Enclosing the natural occupation numbers of nitric oxide

Nitric oxide, NO, has a bond of 1.14 Å, with z pointing from N to O. Ĥ is the Coulomb Hamiltonian of 11 electrons (4 more are frozen) in 8 orbitals: 3σ² 4σ² 1π⁴ 5σ² 2π¹ of Hartree–Fock (ROHF) in cc-pVTZ, and the 2 virtual combinations closest to the STO-3G space. Its rounded integrals define a finite-basis problem, not the continuum one. Energies are in mEh, with totals counted from E(ROHF) = −129.291 Eh. The spin-averaged Fock levels are 3σ −1604 (61% on O), 4σ −923 (62% on O), 1π −698/−655, 5σ −680 (68% on N), 2π −115/177 and 6σ 867 (55% on N). Percentages are uncertified weights of orbitals on atoms and, below, of vectors in excitations i → a of the ROHF determinant (only the largest are listed).

ψ is the lowest of 252 ²B₁ states (in C₂v), and n₁ ≥ … ≥ n₈ are the eigenvalues of its spin-summed one-electron density matrix. Given sharp floors L under its energy and β under the next level, bound them from the energies E and occupations of trial states φ: configuration interaction truncated by excitation rank. Bounds are rounded outwards. Widths are taken from the printed bounds; other table entries, intermediate steps and diagnostics use unrounded values.

As an exception, sums of occupations come from their rounded bounds. The margin (±) from Weyl's inequality is rounded up.

The second ²B₁ level (95% 1π → 2π), rounded down, is β = 209. A verified Cholesky factorization of Ĥ − β plus a rank-one term proves that only ψ lies below it (this step needs the whole matrix, and is not timed below). A converged Temple bound gives L ≈ −109.099. By Eckart, the angle between φ and ψ has sin²θ ≤ (E − L)/(β − L). Half of any orbital's occupation is a probability, sin²α, and no measurement separates two states by more than their angle, so α moves by at most θ. By min–max this holds for each n_k.

CISD lies 6.2098 above L, so θ ≤ arcsin √(6.2098/318.099) ≈ 0.1402. Its n₇ = 0.0636 has α = 0.1793, so ψ's lies between 2 sin²(0.1793 − θ) and 2 sin²(0.1793 + θ), in [0.003, 0.198]. Its n₅ = 1.9441 has α = 1.4029, so ψ's lies between 2 sin²(1.4029 − θ) and 2 sin²(1.4029 + θ), in [1.816, 1.999]. Weyl's inequality with the trace distance gives only n₇ = 0.0636 ± 0.280, which does not even prove it positive. The last column divides by the uncertified true n₇ = 0.0755.
φ | dimension | ms to find φ | E − L | θ ≤ | true θ (uncertified) | n₅ of φ | of ψ | n₇ of φ | of ψ | width/n₇
ROHF | 1 | <0.1 | 109 | 0.626 | 0.25 | 2 | [1.314, 2] | 0 | [0, 0.686] | 9.1
CIS | 10 | 0.3 | 108 | 0.621 | 0.25 | 1.9991 | [1.282, 2] | 0.0009 | [0, 0.718] | 9.5
CISD | 57 | 0.7 | 6.21 | 0.141 | 0.049 | 1.9441 | [1.816, 1.999] | 0.0636 | [0.003, 0.198] | 2.6
CISDT | 152 | 2 | 3.45 | 0.105 | 0.034 | 1.9393 | [1.847, 1.991] | 0.0702 | [0.014, 0.167] | 2.0
CISDTQ | 234 | 5 | 0.173 | 0.0234 | 0.0066 | 1.9347 | [1.917, 1.951] | 0.0750 | [0.058, 0.094] | 0.48

With CISDTQ's θ ≤ 0.0234:
occupation | φ's natural orbital | in φ | α | in ψ
n₁ | 63% 3σ | 1.9981 | 1.5404 | [1.9942, 1.9999]
n₂ | 76% 4σ | 1.9901 | 1.5005 | [1.982, 1.996]
n₃ | 72% 5σ | 1.9775 | 1.4646 | [1.966, 1.987]
n₄ | 100% 1π | 1.9775 | 1.4646 | [1.966, 1.987]
n₅ | 100% 1π | 1.9347 | 1.3891 | [1.917, 1.951]
n₆ | 100% 2π | 1.0217 | 0.7962 | [0.975, 1.069]
n₇ | 100% 2π | 0.0750 | 0.1949 | [0.058, 0.094]
n₈ | 100% 6σ | 0.0253 | 0.1126 | [0.015, 0.037]

The weak occupations, from n₇ on, add up to [0.073, 0.131], while 11 less the others gives [0.01, 0.20]. Between 0.02 and 1.98, a common rule for choosing active orbitals, lie n₅ to n₇, and n₃, n₄ and n₈ remain undecided. Lowering L by 0.1 would widen n₇ to [0.054, 0.099], by 1 to [0.035, 0.128] and by 10 to [0.0006, 0.2642].

Varying N–O, with new orbitals, CISDTQ gives:
N–O | E − L | β − L | θ ≤ | n₅ of φ | of ψ | n₇ of φ | of ψ
1.00 Å | 0.0423 | 440 | 0.00981 | 1.9570 (1π) | [1.951, 1.963] | 0.0517 (2π) | [0.045, 0.059]
1.14 Å | 0.173 | 318 | 0.0234 | 1.9347 (1π) | [1.917, 1.951] | 0.0750 (2π) | [0.058, 0.094]
1.30 Å | 0.585 | 221 | 0.0515 | 1.8989 (1π) | [1.849, 1.940] | 0.1114 (2π) | [0.068, 0.164]
1.50 Å | 1.38 | 143 | 0.0984 | 1.8258 (1π) | [1.699, 1.921] | 0.1839 (2π) | [0.086, 0.313]
1.80 Å | 0.376 | 83 | 0.0674 | 1.5481 (1π) | [1.430, 1.656] | 0.4576 (2π) | [0.349, 0.576]